The ground-state spin of Cr₁₂ as a square prism with all its sides capped

All 12 sites are Cr³⁺ (s = 3/2). H = Σ J Sᵢ·Sⱼ over 28 bonds (model values, cm⁻¹):
J = 10 on 1–2, 1–4, 2–3, 3–4, 5–6, 5–8, 6–7, 7–8
J = 8 on 1–9, 1–12, 2–9, 2–10, 3–10, 3–11, 4–11, 4–12, 5–9, 5–12, 6–9, 6–10, 7–10, 7–11, 8–11, 8–12
J = 6 on 1–5, 2–6, 3–7, 4–8
Without diagonalizing, which total spin from 0 to 18 has the least energy E(S)? M is the total Sᶻ.

Bounds are rounded outwards (lower ones down, upper ones up). Differences and the percentage come from the printed bounds.

Lieb–Mattis fails on the loop 1–2–9–1, with its 3 antiferromagnetic bonds. A best collinear state turns 2, 4, 5, 7 down and frustrates 1–9, 1–12, 3–10, 3–11, 6–9, 6–10, 8–11, 8–12, for an energy −522 + 2×144 = −234 and |M| = 6. Others tie with it at |M| = 0 and 3.

S(A) sums the spins on the sites A, and a ⊗ b → c gives the sizes of two spins and of their sum. In a coupled state Sᵢ acts as gᵢS(A) (projection theorem), with g = 1 at first. Joining A to B adds the energy K times the product S(A)·S(B), where K = Σ J gᵢgⱼ over the bonds between them:
  Align S(1,3,6,8) to 6: g = 1/4.
  Align S(2,4,5,7) to 6: g = 1/4.
  Align S(9,10,11,12) to 6: g = 1/4.
  S(1,3,6,8) with S(2,4,5,7), 6 ⊗ 6 → 4: product (20 − 42 − 42)/2 = −32, K = 8×10×(1/4)×(1/4) + 4×6×(1/4)×(1/4) = 6.5, energy −208; g scales by 1/2 and 1/2.
  S(1…8) with S(9,10,11,12), 4 ⊗ 6 → 2: product (6 − 20 − 42)/2 = −28, K = 16×8×(1/8)×(1/4) = 4, energy −112.
So min E ≤ −208 − 112 = −320, with S = 2. A matrix-product state certifies E(2) ≤ −337.7. Any sector with a lower bound above that is out.

Split H − 40M into solvable pieces and their symmetry images, whose minima add up to a lower bound. M′ is a piece's own M:
  (5/3) S₁·S(2,4,5) is least at 3/2 ⊗ 9/2 → 3: (5/3)×(−33/4) = −55/4 [8 images]
  (10/3) S(1,2,9)² − (50/3)M′ is least at spin 3/2: (10/3)×(15/4) − (50/3)×(3/2) = −25/2 [8 images]
  (2/3) S(1,5,9)² − (10/3)M′ is least at spin 3/2: (2/3)×(15/4) − (10/3)×(3/2) = −5/2 [8 images]
Bonds in several pieces get their full J: 20/3 + 2×5/3 = 10 on 1–2; 2×5/3 + 2×4/3 = 6 on 1–5; 20/3 + 4/3 = 8 on 1–9 (and bonds equivalent by symmetry). The pieces' fields total 2×50/3 + 2×10/3 = 40 on every site. Subtract the squares' s(s+1) terms, 360. The sum is −8×55/4 − 8×25/2 − 8×5/2 − 360 = −590, so at M = S, E(S) ≥ −590 + 40S. That reaches −337.7 at S ≈ 6.31, and excludes S ≥ 7.

A moment bound minimizes ⟨H⟩ requiring only ⟨O†O⟩ ≥ 0 for spin polynomials O of a given degree (at degree 3, scalars and vectors on connected sites), and that S² acts as S(S+1) in the moments used. Optimality adds two facts about a sector's lowest state: ⟨[H, Sᵢ·Sⱼ×Sₖ]⟩ = 0, and ⟨[O, [H, O]]⟩ ≥ 0 for O = Σ c Sᵢ·Sⱼ. Certified bounds on E(S) (costs are for S = 2), with a dash where one wasn't run:
S | multiplets | degree 1 (9 moments, <0.1 s) ≥ | degree 2 (189, 0.2 s) ≥ | + optimality (189, 0.4 s) ≥ | + degree 3 (1768, 7 s) ≥ | trial ≤
0 | 52,844 | −450.01 | −343.89 | −342.44 | −336.03 | –
1 | 149,226 | −456.01 | −345.71 | −344.43 | −338.89 | −335.26
2 | 220,286 | −462.94 | −346.04 | −344.73 | −340.01 | −337.70
3 | 256,816 | −463.09 | −341.81 | −340.67 | −336.22 | −334.24
4 | 258,192 | −456.61 | −331.65 | – | – | –
5 | 231,308 | −443.57 | −314.99 | – | – | –
6 | 187,396 | −424.00 | −291.09 | – | – | –
The spins not listed are already excluded.

Degree 1 removes none; degree 2 removes S = 4, 5 and 6; optimality removes none; degree 3 removes S = 0 and 3. E(2) is enclosed to 2.31 cm⁻¹ (0.68% of 337.7). The bounds don't decide between S = 1 and 2. The trial energy for S = 1 is 2.44 cm⁻¹ above that for 2, and E(1) is enclosed to 3.63. The collinear 0, 3 and 6 are ruled out.

Uncertified mean ⟨Sᶻᵢ⟩ at M = S = 2 in the last relaxation (trial state in brackets): −0.28 (−0.29) on {1…8}, 1.05 (1.09) on {9,10,11,12}. Over all sites they add up to M, apart from rounding.